H in a slab of width 20 and in a magnetic field of 0.4, m = −1: a moment bootstrap for the energy, and which identities to add

An electron moves at distance r from a nucleus of charge 1 fixed at the origin. A magnetic field of strength 0.4 is parallel to z. In the symmetric gauge, and with spin left out, it adds 0.4²/8 times the squared distance from the axis, and 0.4/2 times the angular momentum about it. A hard wall confines it to −10 ≤ z ≤ 10. E is the lowest level with angular momentum −1 about the z axis. In atomic units
  H = −∇²/2 + V, with V = −1/r + (r² − z²)/50 − 1/5.
A large variational calculation gives E ≈ −0.121344 (computed). The task is to prove a lower bound without a basis set.

The configurations are |z| ≤ r with −10 ≤ z ≤ 10. The lowest state is unique and has no nodes beyond those that its symmetry forces, so it is χ times a function of r and z that is even in z, where χ = x − iy. As ∇²χ = 0, ∇²(χf) = χΔf, where Δf = ∇²f + 2∇χ·∇f/χ. Then
  |∇r|² = 1, |∇z|² = 1, ∇r·∇z = z/r, Δr = 4/r, Δz = 0.

Let ψ be the lowest state, ⟨X⟩ the mean of X with weight |ψ|², and g = ∇ ln(ψ/χ). For any function f, ⟨f(H − E)⟩ = 0, which after integrating by parts reads
  ⟨f|g|²/2 + f(V − E) − Δf/4⟩ = 0.
For any vector field Y, integrating by parts gives
  ⟨Y·g + div Y/2⟩ = 0,
where div includes the weight |χ|², so that div(h∇v) = ∇h·∇v + hΔv. Here Y and ∇f must stay bounded near the charges, have no jumps, and grow at most like a power, so that no boundary term is left. The bootstrap keeps a few of these identities, forgets that they come from a wave function, and allows any probability distribution of the configuration and of g that satisfies them. The bound is the lowest energy of any allowed distribution. An identity that this distribution already satisfies can't improve it alone. One that it violates may not either, if other distributions tie with it. To prove a bound, add the identities with multipliers, so that f and Y become sums. Completing the square in g gives
  ⟨f(V − E) − Δf/4 + div Y/2 − |Y|²/(2f)⟩ ≤ 0, provided that f ≥ 0.
So if the function in these brackets is nowhere negative with E₀ in place of E, then (E − E₀)⟨f⟩ ≥ 0, and E ≥ E₀. “Proved” means that this was verified rigorously for all configurations by Bernstein subdivision. Proved bounds are rounded down, and the gaps and their percentages come from the bounds and E as printed. Limits are for ε → 0⁺, and a vanishing probability can still add to a mean that is large there. The distributions are rounded, so they meet even the kept identities only to within about 3% of their terms.

Each round scans a list of 16 simple identities for single additions, taking each f with its matching Y. It also looks for groups, by adding all the identities up to some degree and, if they gain, dropping the least useful in turn. It sets aside additions that gain too little, are numerically doubtful, or would bring more than 6 new identities or 17 in all. Of the rest it keeps the one with the largest estimate of ln(old gap/new gap)/(n + 1), even if another has a better bound. Here n is the number of identities added, and the gap is to the computed E. Any other additions shown are picked afterwards, and only if their bounds are worse and don't nearly tie. The tests on the distributions also come afterwards, and play no part in the choice.

Start with (1) and (2):
  (1) f = 1: ⟨|g|²⟩/2 − ⟨1/r⟩ + ⟨r² − z²⟩/50 − 1/5 − E = 0.
  (2) Y = ∇r: ⟨∇r·g⟩ + 2⟨1/r⟩ = 0.
With f = 1 and Y = 0.5∇r, E ≥ −0.33 is proved, which leaves a gap of 0.21 to the computed E.
The allowed distribution with the lowest energy is about this one (computed), which no wave function has:
  probability 1 at r = 5, z = 5 (along +z), with g = −0.5∇r
  probability 0.05ε at r = ε, z = 0 (at the origin, at 90° to +z), with g = −0.5∇r

Round 1. Some of the candidate identities, tested on this distribution with E = −0.33:
  (3) Y = r∇r: ⟨r∇r·g⟩ + 5/2 = 0.
    Here the left side is −2.50 + 2.50 ≈ 0.00.
  (4) Y = z∇z: ⟨z∇z·g⟩ + 1/2 = 0.
    Here the left side is −2.50 + 0.50 ≈ −2.00.
Adding identities to those kept so far would give (computed):
  (3): no gain (meaning under about 1% of what is left to gain)
  (4): E ≥ −0.198
  (3) and (4): E ≥ −0.148
Keep (3) and (4). With f = 1 and Y = (0.5 + 0.126r)∇r − 0.112z∇z, E ≥ −0.149 is proved, which leaves a gap of 0.028.
The allowed distribution with the lowest energy is about this one (computed), which no wave function has:
  probability 0.922 at r = 2.61, z = 0 (at 90° to +z), with g = −0.829∇r
  probability 0.078 at r = 10, z = 10 (at the wall, along +z), with g = −1.76∇r + 1.12∇z
  probability 0.047ε at r = ε, z = 0 (at the origin, at 90° to +z), with g = −0.5∇r

Round 2. Some of the candidate identities, tested on this distribution with E = −0.149:
  (5) f = z²: ⟨z²|g|²⟩/2 − 1/2 − ⟨z²/r⟩ + ⟨z²(r² − z²)⟩/50 − ⟨z²⟩/5 − E⟨z²⟩ = 0.
    Here the left side is 1.60 − 0.50 − 0.78 + 0 − 1.56 + 1.16 ≈ −0.08.
  (6) Y = z²∇r: ⟨z²∇r·g⟩ + 3⟨z²/r⟩ = 0.
    Here the left side is −4.99 + 2.34 ≈ −2.65.
  (7) f = rz²: ⟨rz²|g|²⟩/2 − ⟨r⟩/2 − 2⟨z²/r⟩ − ⟨z²⟩ + ⟨rz²(r² − z²)⟩/50 − ⟨rz²⟩/5 − E⟨rz²⟩ = 0.
    Here the left side is 16.0 − 1.6 − 1.6 − 7.8 + 0 − 15.6 + 11.6 ≈ 1.0.
  (8) Y = rz²∇r: ⟨rz²∇r·g⟩ + 7⟨z²⟩/2 = 0.
    Here the left side is −49.9 + 27.3 ≈ −22.6.
  (9) Y = z³∇z: ⟨z³∇z·g⟩ + 3⟨z²⟩/2 = 0.
    Here the left side is −49.9 + 11.7 ≈ −38.2.
  (10) f = r: ⟨r|g|²⟩/2 − ⟨1/r⟩ − 1 + ⟨r(r² − z²)⟩/50 − ⟨r⟩/5 − E⟨r⟩ = 0.
    Here the left side is 0.99 − 0.41 − 1.00 + 0.33 − 0.64 + 0.47 ≈ −0.26.
  (11) f = r²: ⟨r²|g|²⟩/2 − 5/2 − ⟨r⟩ + ⟨r²(r² − z²)⟩/50 − ⟨r²⟩/5 − E⟨r²⟩ = 0.
    Here the left side is 3.76 − 2.50 − 3.19 + 0.86 − 2.82 + 2.10 ≈ −1.79.
  (12) Y = r²∇r: ⟨r²∇r·g⟩ + 3⟨r⟩ = 0.
    Here the left side is −10.2 + 9.6 ≈ −0.6.
Adding identities to those kept so far would give (computed):
  (5) and (6): E ≥ −0.1375
  (7) and (8): E ≥ −0.1433
  (9): E ≥ −0.1342
  (10): no gain
  (11) and (12): E ≥ −0.1470
Keep (9). With f = 1 and Y = (0.5 + 0.13r)∇r + (−0.086z − 0.0012z³)∇z, E ≥ −0.1345 is proved, which leaves a gap of 0.013.
The allowed distribution with the lowest energy is about this one (computed), which no wave function has:
  probability 0.708 at r = 2.7, z = 0 (at 90° to +z), with g = −0.851∇r
  probability 0.29 at r = 4.1, z = 3.4 (at 34° to +z), with g = −1.03∇r + 0.34∇z
  probability 0.002 at r = 10, z = 10 (at the wall, along +z), with g = −1.8∇r + 2.06∇z
  probability 0.074ε at r = ε, z = 0 (at the origin, at 90° to +z), with g = −0.5∇r

Round 3. Some of the candidate identities, tested on this distribution with E = −0.1345:
  (11) as above.
    Here the left side is 3.33 − 2.50 − 3.12 + 1.26 − 2.05 + 1.38 ≈ −1.70.
  (12) as above.
    Here the left side is −7.99 + 9.36 ≈ 1.37.
  (6) as above.
    Here the left side is −2.46 + 2.51 ≈ 0.05.
  (10) as above.
    Here the left side is 1.05 − 0.41 − 1.00 + 0.40 − 0.62 + 0.42 ≈ −0.16.
Adding identities to those kept so far would give (computed):
  (11) and (12): E ≥ −0.1291
  (6): no gain
  (10): no gain
Keep (11) and (12). Leaving one of them out would give, for example (computed):
  (11) alone: no gain
With f = 1 + 0.0007r² and Y = (0.501 + 0.112r + 0.006r²)∇r + (−0.086z − 0.0017z³)∇z, E ≥ −0.1294 is proved, which leaves a gap of 0.0081.
The allowed distribution with the lowest energy is about this one (computed), which no wave function has:
  probability 0.699 at r = 2.2, z = 0 (at 90° to +z), with g = −0.774∇r
  probability 0.3 at r = 4.84, z = 3.5 (at 44° to +z), with g = −1.16∇r + 0.368∇z
  probability 0.001 at r = 11.6, z = 10 (at the wall, at 30° to +z), with g = −2.38∇r + 2.34∇z
  probability 0.025ε at r = ε, z = 0 (at the origin, at 90° to +z), with g = −0.501∇r

Round 4. Some of the candidate identities, tested on this distribution with E = −0.1294:
  (5) as above.
    Here the left side is 1.66 − 0.50 − 0.77 + 0.89 − 0.76 + 0.49 ≈ 1.01.
  (6) as above.
    Here the left side is −3.32 + 2.30 ≈ −1.02.
  (13) Y = rz∇z: ⟨rz∇z·g⟩ + ⟨r⟩/2 + ⟨z²/r⟩/2 = 0.
    Here the left side is −2.36 + 1.50 + 0.38 ≈ −0.48.
  (10) as above.
    Here the left side is 1.10 − 0.40 − 1.00 + 0.48 − 0.60 + 0.39 ≈ −0.03.
Adding identities to those kept so far would give (computed):
  (5) and (6): E ≥ −0.1230
  (13): E ≥ −0.1223
  (10): E ≥ −0.1265
Keep (13). With f = 1 + 0.0054r² and Y = (0.5 + 0.0984r + 0.0164r²)∇r + (−0.0406z − 0.0177rz − 0.00003z³)∇z, E ≥ −0.12237 is proved, which leaves a gap of 0.0010.
The allowed distribution with the lowest energy is about this one (computed), which no wave function has:
  probability 0.5 at r = 1.85, z = 0 (at 90° to +z), with g = −0.725∇r
  probability 0.32 at r = 3.67, z = 2.94 (at 37° to +z), with g = −1.01∇r + 0.29∇z
  probability 0.18 at r = 4.5, z = 0.5 (at 84° to +z), with g = −1.15∇r + 0.054∇z
  probability 0.0098ε at r = ε, z = 0 (at the origin, at 90° to +z), with g = −0.5∇r

Round 5. Some of the candidate identities, tested on this distribution with E = −0.12237:
  (14) Y = r²z∇z: ⟨r²z∇z·g⟩ + ⟨r²⟩/2 + ⟨z²⟩ = 0.
    Here the left side is −6.71 + 4.83 + 2.81 ≈ 0.93.
  (10) as above.
    Here the left side is 1.15 − 0.41 − 1.00 + 0.50 − 0.58 + 0.36 ≈ 0.02.
  (15) f = r³: ⟨r³|g|²⟩/2 − 9⟨r⟩/2 − ⟨r²⟩ + ⟨r³(r² − z²)⟩/50 − ⟨r³⟩/5 − E⟨r³⟩ = 0.
    Here the left side is 16.6 − 13.1 − 9.7 + 8.3 − 7.1 + 4.3 ≈ −0.7.
  (16) Y = r³∇r: ⟨r³∇r·g⟩ + 7⟨r²⟩/2 = 0.
    Here the left side is −33.4 + 33.8 ≈ 0.4.
Adding identities to those kept so far would give (computed):
  (14): E ≥ −0.12207
  (10): E ≥ −0.12231
  (15) and (16): E ≥ −0.12219
Keep (14). With f = 1 + 0.0053r² and Y = (0.5001 + 0.09835r + 0.0163r²)∇r + (−0.0371z − 0.02rz + 0.0004r²z − 0.000062z³)∇z, E ≥ −0.1221 is proved, which leaves a gap of 0.00076.
The allowed distribution with the lowest energy is about this one (computed), which no wave function has:
  probability 0.478 at r = 1.94, z = 0.01 (at 90° to +z), with g = −0.738∇r + 0.00073∇z
  probability 0.27 at r = 3.05, z = 2.48 (at 36° to +z), with g = −0.907∇r + 0.22∇z
  probability 0.25 at r = 4.5, z = 1.9 (at 65° to +z), with g = −1.15∇r + 0.2∇z
  probability 0.002 at r = 10, z = 10 (at the wall, along +z), with g = −2.04∇r + 1.33∇z
  probability 0.019ε at r = ε, z = 0 (at the origin, at 90° to +z), with g = −0.5∇r

Round 6. Some of the candidate identities, tested on this distribution with E = −0.1221:
  (6) as above.
    Here the left side is −2.31 + 2.30 ≈ −0.01.
  (10) as above.
    Here the left side is 1.14 − 0.41 − 1.00 + 0.50 − 0.58 + 0.35 ≈ 0.00.
  (5) as above.
    Here the left side is 1.03 − 0.50 − 0.77 + 0.41 − 0.55 + 0.34 ≈ −0.04.
  (7) as above.
    Here the left side is 4.26 − 1.45 − 1.53 − 2.76 + 1.67 − 2.23 + 1.36 ≈ −0.68.
  (16) as above.
    Here the left side is −33.8 + 33.5 ≈ −0.3.
  (15) as above.
    Here the left side is 16.9 − 13.0 − 9.6 + 8.3 − 7.2 + 4.4 ≈ −0.2.
Adding identities to those kept so far would give (computed):
  (6): E ≥ −0.12203
  (10): no gain
  (5), (7), (10), (15) and (16): E ≥ −0.12170
Keep (5), (7), (10), (15) and (16). Leaving one of them out would give, for example (computed):
  (5), (7), (10) and (16) alone: E ≥ −0.12186
  (5), (7), (10) and (15) alone: E ≥ −0.12199
With f = 1 + 0.08r − 0.01127r² + 0.0036z² + 0.00045r³ − 0.00045rz² and Y = (0.54 + 0.11916r + 0.0202r² − 0.0017r³)∇r + (−0.03423z − 0.0286rz + 0.00228r²z − 0.00048z³)∇z, E ≥ −0.12172 is proved, which leaves a gap of 0.00038.
One more round was tried, but did not end in a better proved bound.

With 14 identities, the gap is 0.18% of the first one.